The best shape of cluster for the infinite-U Hubbard model on the dice lattice at n = 1/2

Spin-½ electrons move on an infinite two-dimensional lattice with sites A, B and C in each cell, and the operators c are projected so that no site is doubly occupied. Each cell's bonds, with the far end's cell offset in brackets, are A–B, B–A(1,0), C–A(1,0), B–A(0,1), C–A(0,1), C–A(1,1). Coordination numbers are 6 for A, and 3 for B and C.

  H = −Σ_bonds t T_ij,

with T_ij = Σ_σ (c†_iσ c_jσ + h.c.) and n_i = n_i↑ + n_i↓. Here t = 1. There are n = 1/2 electrons per site, or 3/2 per cell, and e is the ground-state energy per site.

Which of these clusters of eight sites gives the highest lower bound on e? Sites are named by position, so B10 is site B of cell (1,0).
  (a) A00 B00 A01 B01 A10 C10 A11 A20
  (b) A01 B01 C01 A02 A10 B10 A11 B11
  (c) B00 C00 A01 B01 C01 B10 C10 A11
  (d) C00 A01 B01 C01 B10 C10 A11 B11
  (e) B01 C01 A02 B10 C10 A11 B11 A21
  (f) B01 C01 A02 B02 C10 A11 C11 A12
  (g) B01 C01 A02 C10 A11 B11 A12 A21
  (h) A00 B00 C00 A01 B01 A10 B10 A11
  (i) B00 C00 A01 B01 C01 A10 B10 A11

Bounds are rounded outwards (lower ones down, upper ones up). Gaps come from the printed numbers.

Averaging a ground state over the lattice's symmetries keeps its energy and gives equivalent terms equal means. The equivalent sites are B ~ C. So if a cluster operator h has the same total coefficient, for each type of term, as one cell of H − μ Σ n_i, then 3e − 1.5μ = ⟨h⟩, which is at least the lowest level λ of h over all sectors of particle number and Sᶻ. Each bound has its own best μ, and a cluster's means refer to a mixture of the lowest states of h with the right density. A cell has six bonds, so with the sites numbered as listed, equal weights are:
cluster | bonds | shape | weight of a bond | of a site (A, B)
(a) | 12 23 25 34 47 67 68 | tree | 6/7 | 1/5, 2/3
(b) | 12 24 27 34 37 56 67 78 | 4-ring, four dangling sites | 3/4 | 1/4, 1/2
(c) | 13 23 28 34 48 58 68 78 | 4-ring, four dangling sites | 3/4 | 1/2, 1/3
(d) | 12 17 23 37 47 57 67 78 | 4-ring, four dangling sites | 3/4 | 1/2, 1/3
(e) | 13 16 23 26 46 56 58 67 78 | two 4-rings, one dangling site | 2/3 | 1/3, 2/5
(f) | 13 16 23 26 28 34 48 56 78 | two 4-rings, two dangling sites | 2/3 | 1/3, 2/5
(g) | 13 15 23 25 27 45 48 56 67 68 | three 4-rings | 3/5 | 1/4, 1/2
(h) | 12 24 26 34 36 38 45 58 67 78 | three 4-rings, one dangling site | 3/5 | 1/4, 1/2
(i) | 13 16 23 26 28 34 48 58 67 78 | three 4-rings, one dangling site | 3/5 | 1/3, 2/5

Upper bounds come from trial states. Uncorrelated sites, filled at random, have energy 0. A Fermi sea with one fixed spin direction on each site (a net spin of 0.25 per site) gives e ≤ −0.7422. Separate strips holding 8/9 of the bonds, in matrix-product states of bond dimension 120, give e ≤ −0.7786. A gap is the distance from a lower bound to −0.7786, relative to the energy 0.7786 gained over the uncorrelated sites.

Each bound is at its best μ. N lists the particle numbers in one optimal mixture, with uncertified probabilities.
cluster | equal weights | optimized weights | gap | N | seconds
(a) | −1.3106 | −1.2657 | 63% | 3 (0.07), 4 (0.86), 5 (0.07) | 0.7
(b) | −1.2454 | −1.1265 | 45% | 4 | 1
(c) | −1.1264 | −1.0570 | 36% | 3 (0.03), 4 (0.97) | 0.6
(d) | −1.0690 | −0.9731 | 25% | 3 (0.03), 4 (0.97) | 0.7
(e) | −1.1606 | −1.0554 | 36% | 4 (0.99), 5 (0.01) | 0.5
(f) | −1.1799 | −1.1475 | 47% | 4 (0.995), others (0.005) | 0.6
(g) | −1.1502 | −1.0826 | 39% | 4 | 0.6
(h) | −1.1373 | −1.0894 | 40% | 3 (0.01), 4 (0.99) | 0.5
(i) | −1.1042 | −1.0727 | 38% | 4 (0.998), others (0.002) | 0.7

Cluster (d) is best either way. More bonds do not settle it: (g) has 10, against 8 in (d). Reweighting helps (b) most, by 0.1189.

The weights of (a), at μ = 0, round to
  h = −2.43(T_12 + T_25)/2 − 1.8 T_23 − 1.02 T_34 − 0.52 T_47 − 0.23 T_67.
With 0, 1, 2, … electrons the lowest levels are about 0.00, −2.61, −3.51, −3.797, −3.797, −3.797, −3.51, −2.61, 0.00. The proved minimum gives e ≥ −3.7969/3 ≥ −1.2657.

The weights of (e), at μ = 0.47, round to
  h = −0.36(T_13 + T_23 + T_58 + T_78)/4 − 4.58(T_16 + T_26 + T_56 + T_67)/4 − 1.06 T_46 + 0.01(n_3 + n_8)/2 − 0.48 n_6 − 0.72(n_1 + n_2 + n_5 + n_7)/4 − 0.22 n_4.
The levels are about 0.00, −2.86, −3.74, −3.830, −3.871, −3.872, −3.77, −3.61, −1.41. The proved minimum gives e ≥ [−3.8724 + 0.47 × 1.5]/3 = −1.0558. A separate certificate, not shown, has less rounded coefficients, and its own minimum over all particle numbers gives −1.0554.

For (d), at μ = 0.51, h is the sum over rows of the coefficient times the average of the operators.
operators | equal share | mean at equal shares (uncertified) | optimized coefficient, rounded
T_ij, total −6:
  T_12, T_23 | 1/4 | 0.70 | 0
  T_17, T_37 | 1/4 | 0.38 | −2
  T_47, T_57, T_67, T_78 | 1/2 | 0.53 | −4
n_i on A, total −0.51:
  n_2 | 1/2 | 0.52 | 0
  n_7 | 1/2 | 0.50 | −0.51
n_i on B and C, total −1.02:
  n_1, n_3 | 1/3 | 0.68 | −0.34
  n_4, n_5, n_6, n_8 | 2/3 | 0.40 | −0.68
The levels are about 0.00, −2.80, −3.677, −3.685, −3.685, −3.684, −3.671, −3.645, −1.53. The proved minimum gives e ≥ [−3.6849 + 0.51 × 1.5]/3 = −0.9733. A separate certificate with less rounded coefficients gives −0.9731. Equal weights let ⟨T_12⟩ exceed ⟨T_17⟩ by 0.32, and the optimum brings both to about 0.49. Site 2 ends up unused.

Two shapes can share H, each adding its own λ. Pairing (d) with (a), (b), (c), (e), (f), (g), (h) or (i) gains nothing at this precision.

Result: −0.9731 ≤ e ≤ −0.7786, a gap of 25%. The lower bound comes from the separate certificate for cluster (d). The best mean-field energy found, −0.7422, is too high by 0.0364 to 0.2309.